Temple's bound with a proved gap for a 16-site piece of the square lattice in the Hubbard model

The sites, with one orbital each, lie on a square grid:

     1
     2   3   4   5
 6   7       8   9
10  11  12  13  14
    15  16

The 20 nearest-neighbour bonds are 1–2–3–4–5, 6–7, 8–9, 10–11–12–13–14, 15–16, 2–7, 4–8, 5–9, 6–10, 7–11, 8–13, 9–14, 11–15 and 12–16. The Hamiltonian is H = −Σ tᵢⱼhᵢⱼ + U Σ nᵢ↑nᵢ↓, where hᵢⱼ = Σσ (c†ᵢσ cⱼσ + h.c.) hops along a bond. The hopping tᵢⱼ is 0.5 on 12–16, and 1 on the other bonds, with U = 8.

With three electrons and total spin 1/2, this finite lattice model has 1,360 multiplets, with energies E₀ ≤ E₁ ≤ …. We bound E₀ from both sides, using only products of the Hamiltonian with vectors.

Bounds are rounded outwards: lower ones (including Temple's ρ) down, and upper ones (the mean energies) up. Differences and percentages come from the printed numbers.

Temple's inequality says that a state with mean energy m and variance σ² gives E₀ ≥ m − σ²/(ρ − m), provided that m < ρ ≤ E₁. It follows from ⟨(H − E₀)(H − ρ)⟩ ≥ 0. A Ritz value for E₁ is an upper bound, so it can't serve as ρ. But the repulsion is positive, so no level Eⱼ falls as U grows, and at U = 0 all are known. The one-electron levels are ±2.6490, ±2.3777, ±1.8393, ±1.1974, ±1.1355, ±0.6701, ±0.1571 and 0 (twice). Listing their occupations from the lowest up, the free doublets begin:

level | occupations | energy
E₀ | 21 | −7.6757
E₁ | 12 | −7.4044
E₂ | 201 | −7.1373
E₃–E₄ | 111 | −6.8660
E₅ | 021 | −6.5947

The free E₁ gives ρ = −7.405, but at U = 8 the best trial state has m = −7.181968, which is above it. So start from E₃ ≥ −6.866 and raise U in steps, with the start and the steps planned from the numerical low spectrum up to the final U. Eⱼ ≥ x means that at most j levels lie below x, so finding i of them in a window under x leaves at most j − i below the window, there and at all larger U. Residuals verify each value to 10⁻⁴ (0.01 s in all, without the planning).

U | known | eigenvalues found below that | conclusion
6.2 | E₃ ≥ −6.866 | −6.8695 | E₂ ≥ −6.870
8 | E₂ ≥ −6.870 | −6.8915 | E₁ ≥ −6.892

So ρ = −6.892 is valid at U = 8, whereas such a chain from E₂ is estimated to end near −7.15. The trial states are Lanczos vectors grown from the free ground doublet, which has Σ⟨nᵢ↑nᵢ↓⟩ = 0.0001 + 0.0028 + 0.0013 + 0.0124 + 0.0057 + 0.0035 + 0.0161 + 0.0277 + 0.0194 + 0.0052 + 0.0382 + 0.0074 + 0.0150 + 0.0060 + 0.0027 + 0.0004 = 0.1639, and so m ≈ −7.6757 + 8×0.1639. The tridiagonal matrix begins with −6.36, 5.16, −1.03, −1.41, 3.23 on its diagonal and 2.96, 2.66, 2.64, 3.29 beside it. Lehmann's bound is Temple's for the vector of the same Krylov space that makes it highest. Widths are shares of the 0.818 that m gains in all.

Lanczos steps | m ≥ E₀ | σ² | ρ − m | Temple | width | Lehmann | width
0 | −6.364 | 8.77 | −0.528 | no bound | – | no bound | –
1 | −7.0806 | 0.392 | 0.1886 | −9.16 | 254% | −9.09 | 246%
2 | −7.150 | 0.0854 | 0.258 | −7.49 | 42% | −7.43 | 34%
3 | −7.169 | 0.0444 | 0.277 | −7.33 | 20% | −7.266 | 12%
4 | −7.1747 | 0.0199 | 0.2827 | −7.246 | 8.7% | −7.215 | 4.9%
6 | −7.1798 | 0.00660 | 0.2878 | −7.203 | 2.8% | −7.1892 | 1.1%
8 | −7.18139 | 0.00163 | 0.28939 | −7.1871 | 0.70% | −7.1836 | 0.27%
10 | −7.18180 | 0.000524 | 0.28980 | −7.1837 | 0.23% | −7.18246 | 0.081%
12 | −7.18192 | 0.000125 | 0.28992 | −7.18236 | 0.054% | −7.18212 | 0.024%
15 | −7.1819597 | 0.000022 | 0.2899597 | −7.182036 | 0.0093% | −7.181987 | 0.0033%
20 | −7.181968 | 0.0000032 | 0.289968 | −7.181980 | 0.0015% | −7.181971 | 0.00037%

Taking E₀ ≈ −7.181968, after three steps the upper bound is off by 0.013 and Temple's by 0.15. The inequality allows the admixed states to sit at ρ, 0.290 above E₀, while their typical excitation energy σ²/(m − E₀) is 0.0444/0.013 ≈ 3.4. Temple's last bound is −7.181980, and Lehmann's best gives −7.181971 ≤ E₀ ≤ −7.181968. This doublet is nondegenerate, with the next at least 0.289968 higher.